Moment hierarchy for the spin-1/2 Heisenberg model on a bond-depleted face-centred cubic lattice, J = (0.3, −1, 1, 0.2)

Spins 1/2 sit on an infinite face-centred cubic lattice with 1/6 of its bonds removed. Its 3D cell has four sites (A1 to A4), and A4(−1,0,0) is A4 shifted by (−1,0,0) cells. Each cell's 20 bonds form four symmetry classes:
class 1, J₁ = 0.3: A1–A4, A1–A4(−1,0,0), A1–A4(0,1,0), A1–A4(−1,1,0), A2–A3, A2–A3(−1,0,0), A2–A3(0,1,0), A2–A3(−1,1,0) (making sheets)
class 2, J₂ = −1: A1–A2, A1–A2(0,−1,0), A3–A4(0,0,−1), A3–A4(0,1,−1) (making chains)
class 3, J₃ = 1: A1–A1(1,0,0), A2–A2(1,0,0), A3–A3(1,0,0), A4–A4(1,0,0) (making chains)
class 4, J₄ = 0.2: A1–A1(0,1,0), A2–A2(0,1,0), A3–A3(0,1,0), A4–A4(0,1,0) (making chains)
H = Σ J Sᵢ·Sⱼ counts each bond once, with ħ = 1. Bound the ground-state energy per site, e.

Bounds and proved ranges are rounded outwards (lower ends down, upper ends up). Gaps and percentages come from the printed numbers.

Let c₁, c₂, c₃, c₄ be the means of ⟨S·S⟩ over each class. Then e = 0.6 c₁ − c₂ + c₃ + 0.2 c₄. Adding angular momenta shows −c₂ ≥ −1/4 on a bond, 2c₃ ≥ −1 on a two-arm star (A1, A1(1,0,0), A1(−1,0,0)), 2c₃ + c₄ ≥ −5/4 on a three-arm star (A1, A1(1,0,0), A1(−1,0,0), A1(0,1,0)) and 2c₁ + c₃ ≥ −3/4 on a triangle (A1, A4, A1(1,0,0)). Multiplying by 1, 0.15, 0.2 and 0.3 and summing gives e ≥ −0.8750.

Any state bounds e from above. These repeat a unit along the given cell vectors, perhaps with commuting or disjoint gates on top, so that interval arithmetic can evaluate them on the infinite lattice.
optimized unit | repeated by | e ≤
eight unentangled spins | (2,0,0) (1,0,−1) (0,1,0) | −0.45 + 10⁻⁶
eight spins with 40 commuting gates exp(−iθSᶻSᶻ), one a bond, in local axes | (2,0,0) (1,0,−1) (0,1,0) | −0.5396
two 12-site clusters | (2,1,0) (2,−2,0) (0,0,1) | −0.5280
one 16-site cluster joined by four 4-site gates | (2,1,0) (1,0,1) (0,2,0) | −0.5475

The matrix ⟨P†Q⟩ over any list of operators is positive semidefinite in every state. A ground state averaged over symmetries keeps its energy, so entries can be equated under translations and 8 point operations, and many vanish or coincide by spin symmetries and time reversal. Optimizing over the remaining entries, or moments, is a semidefinite program, whose dual certificate is verified in interval arithmetic. The list is centred on A1, with 1 included, and reach is the sum of an operator's sites' distances from the centre, in bonds. For example, with A1, A4, A2 as sites 0 to 2, the matrix's real part, summed over components, includes
P \ Q | S₀ | S₁ | S₂ | iS₀×S₁ | iS₀×S₂
S₀ | 3/4 | c₁ | c₂ | −c₁ | −c₂
S₁ | c₁ | 3/4 | ⟨S₁·S₂⟩ | c₁ | 0
S₂ | c₂ | ⟨S₁·S₂⟩ | 3/4 | 0 | c₂
iS₀×S₁ | −c₁ | c₁ | 0 | 3/8 − (1/2)c₁ | (1/2)⟨S₁·S₂⟩
iS₀×S₂ | −c₂ | 0 | c₂ | (1/2)⟨S₁·S₂⟩ | 3/8 − (1/2)c₂

rung | operators added (how many) | moments | e ≥ | relative gap to −0.5475 | uncertified c₁, c₂, c₃, c₄ | seconds
1 | Sᵢ to reach 1 (11) | 16 | −1.3838 | 153% | −0.11, 0.75, −0.72, 0.75 | <0.1
2 | Sᵢ·Sⱼ on bonds to reach 3 (85) | 536 | −0.7834 | 43% | −0.04, 0.22, −0.56, 0.15 | 0.3
3 | Sᵢ×Sⱼ on bonds to reach 2 (25) | 662 | −0.6990 | 28% | −0.06, 0.20, −0.47, 0.05 | 0.3
4 | rank-2 SᵢSⱼ on bonds to reach 2 (25) | 662 | −0.6990 | 28% | −0.06, 0.20, −0.47, 0.05 | 0.3
5 | three-spin products to reach 2 (180) | 1081 | −0.6408 | 17% | −0.04, 0.17, −0.44, −0.02 | 2
6 | products of spins two steps apart to reach 2 (192) | 3175 | −0.6199 | 13% | −0.04, 0.16, −0.44, 0.01 | 16
Rank 2 is the symmetric traceless part of the tensor product, and pairs two steps apart get all three products. Three-spin products live on connected triples, as Sᵢ(Sⱼ·Sₖ) and Sᵢ·(Sⱼ×Sₖ). The levels of a two-arm star require 2c₃ ≥ −1, but rungs 1 and 2 have −1.44 and −1.12. Rung 3 has −0.94.

Starting from rung 5's −0.6408, each group of operators is either dropped or extended by one shell, and the extensions' gains were used to choose rung 6:
operators | e ≥ if dropped | next reach (how many) | moments | e ≥ if extended
Sᵢ | −0.6412 | 2 (45) | 2424 | −0.6282
Sᵢ·Sⱼ on bonds | −0.6683 | 4 (143) | 1551 | −0.6350
Sᵢ×Sⱼ on bonds | −0.6412 | 3 (85) | 1799 | −0.6263
rank-2 SᵢSⱼ on bonds | −0.6408 | 3 (85) | 1799 | −0.6408
products of spins two steps apart | absent | 2 (192) | 3175 | −0.6199
three-spin products | −0.6990 | not run | – | –
Dropping three-spin products costs most, 0.0582 or 62% of that rung's gap. Of the extensions that were run, that of products of spins two steps apart gains most, 0.0209 or 22% of that rung's gap. Adding Sᵢ·Sⱼ on bonds gained 0.6004 at first, but only 0.0275 of that is lost by dropping them now.

Rung 6 raises the −0.8750 worked out above to −0.6199, with a separate certificate that isn't printed. So −0.6199 ≤ e ≤ −0.5475, which is 0.0975 to 0.1699 below the unentangled state's −0.45. Diagonalizing 20 sites with periods (2,−1,0) (1,2,0) (0,0,1) gives an uncertified −0.5550. Minimizing and maximizing a mean under rung 5 and e ≤ −0.5475 bounds it too.
symmetry-averaged mean | rung 6, uncertified | best trial state | proved range
c₁ | −0.036 | −0.008 | −0.167 to 0.060
c₂ | 0.164 | 0.188 | ≥ 0.028
c₃ | −0.436 | −0.391 | not run
c₄ | 0.009 | 0.180 | ≥ −0.308
S·S on A1–A2(−1,0,0) (2 steps) | −0.186 | not run | −0.409 to 0.067
S·S on A1–A3(−1,0,0) (2 steps) | −0.040 | not run | −0.459 to 0.242
S·S on A1–A2(−2,0,0) (3 steps) | 0.169 | not run | not run
S·S on A1–A2(−1,1,0) (3 steps) | 0.162 | not run | not run
S·S on A1–A2(−2,1,0) (4 steps) | −0.172 | not run | not run

At other values of J₄, rung 5 and a state with commuting gates, its repeating unit and angles chosen afresh for each row, give these bounds, beside the rung's uncertified means:
J₄ | e ≥ | e ≤ | relative gap | c₁ | c₂ | c₃ | c₄ | S·S on A1–A2(−1,0,0)
−0.4 | −0.7462 | −0.6657 | 12% | −0.05 | 0.23 | −0.40 | 0.22 | −0.29
−0.2 | −0.7033 | −0.6222 | 13% | −0.05 | 0.22 | −0.41 | 0.21 | −0.29
0 | −0.6641 | −0.5801 | 14% | −0.05 | 0.22 | −0.42 | 0.18 | −0.28
0.4 | −0.6557 | −0.5239 | 25% | −0.03 | 0.14 | −0.45 | −0.12 | −0.20
0.6 | −0.6879 | −0.5516 | 25% | −0.03 | 0.12 | −0.44 | −0.20 | −0.16
1 | −0.7941 | −0.6521 | 22% | −0.02 | 0.07 | −0.39 | −0.32 | −0.10